13 pairs in 20 evenly spaced levels, with repulsive pairing

A grain has 20 twofold levels at ε₁, …, ε₂₀ = 0, 1, …, 19. With b_i† creating a pair in level i and n_i = b_i†b_i = 0 or 1, H = Σ 2ε_i n_i − Σ G_ij b_i†b_j, where G_ij = −0.5 for all i and j. Bound the lowest energy E of 26 electrons that are all paired (77,520 states).

Bounds are rounded outwards (lower ones down, upper ones up). Gaps come from the printed numbers.

The best single filling of 13 levels gives E ≤ 156 + 6.5 = 162.5. Second-order perturbation theory lowers that by 0.5²/2 + 0.5²/4 + 0.5²/4 + 0.5²/6 + … (91 terms) ≈ 1.558, to 160.942, which the bounds below show to be under E. ⟨H⟩ is linear in the positive matrix P_ij = ⟨b_i†b_j⟩ of trace 13, and a single pair's energies are ≥ 0.25, 2.29, 4.31, 6.33, 8.34, …, so E ≥ 13·0.25 = 3.25. Yang's cap of 13·8/20 = 26/5 on P's eigenvalues gives E ≥ (26/5)·0.25 + (26/5)·2.29 + (13/5)·4.31 ≥ 24.41.

Projected BCS gives E ≤ 161.5918 and diagonalization gives E ≤ 161.5536, a gain of 0.9464 on the single filling, and gaps are shares of that. Minimizing ⟨H⟩ under more and more conditions that every state obeys (⪰ 0 marks a Gram matrix) gives lower bounds:
(1) P ⪰ 0, ⟨n_i⟩ ≤ 1 and Σ⟨n_i⟩ = 13 (210 moments, 60 ms): E ≥ 155.9999, gap 587%. This optimum has |P(1,2)| = 0.18, above √((1 − ⟨n₁⟩)(1 − ⟨n₂⟩)) = √((1 − 1.00)(1 − 1.00)), which (2) forbids.
(2) Holes, ⟨b_i b_j†⟩ ⪰ 0 (210 moments, 80 ms): E ≥ 161.5482, gap 0.57%.
(3) Positive density matrices for all 190 sets of two levels (400 moments, 0.6 s): E ≥ 161.5482, no gain to these digits.
(4) ⟨n_i n_j⟩ ⪰ 0 and Σ_j ⟨n_i n_j⟩ = 13⟨n_i⟩ (400 moments, 0.6 s): E ≥ 161.5482, no gain to these digits. This optimum violates (5), with the eigenvalue −0.0020 at k = 13.
(5) The 40 matrices ⟨m b_i†b_j + (1 − m) b_j b_i†⟩ ⪰ 0, with m = n_k or 1 − n_k and i, j ≠ k (400 moments, 0.9 s): E ≥ 161.5482, no gain to these digits.
At (5), dropping (2) gives 161.5203, (3) gives 161.5482 and (4) gives 161.5482.

Some of the moments at some of these optima (uncertified), beside the trial states':
optimum | (1) | (2) | (4) | projected BCS | diagonalization
⟨n₁⟩ | 1.00 | 1.00 | 1.00 | 1.00 | 1.00
⟨n₁₀⟩ | 1.00 | 1.00 | 1.00 | 1.00 | 1.00
⟨n₁₁⟩ | 1.00 | 0.99 | 0.99 | 0.99 | 0.99
⟨n₁₂⟩ | 1.00 | 0.99 | 0.99 | 0.99 | 0.99
⟨n₁₃⟩ | 1.00 | 0.97 | 0.97 | 0.99 | 0.98
⟨n₁₄⟩ | 0.00 | 0.03 | 0.03 | 0.01 | 0.03
⟨n₁₅⟩ | 0.00 | 0.01 | 0.01 | 0.01 | 0.01
⟨n₁₆⟩ | 0.00 | 0.01 | 0.01 | 0.01 | 0.01
⟨n₁₇⟩ | 0.00 | 0.01 | 0.01 | 0.01 | 0.01
⟨n₂₀⟩ | 0.00 | 0.003 | 0.003 | 0.003 | 0.003
P(13,1) | −0.08 | 0.004 | 0.004 | 0.003 | 0.004
P(13,12) | −0.09 | 0.02 | 0.02 | 0.01 | 0.01
P(13,14) | 0.00 | −0.13 | −0.13 | −0.06 | −0.12
P(13,15) | 0.00 | −0.07 | −0.07 | −0.05 | −0.06
P(13,20) | 0.00 | −0.02 | −0.02 | −0.03 | −0.02
P's top eigenvalue | 1.18 | 1.09 | 1.09 | 1.08 | 1.09

In all, E is 161.5482 to 161.5536, with the lower bound from step (2), whose own certificate isn't printed. Other sectors are bounded by separate runs of step (5) and of the trial states. A single electron added to level 14 blocks it and brings ε = 13, for an energy of 174.7298 to 174.7333, while 13 pairs have 161.5482 to 161.5536 and 14 have 188.1105 to 188.1155. The first minus the mean of the other two, an odd–even difference, is −0.1048 to −0.0960, so this odd state lies below the paired states' mean.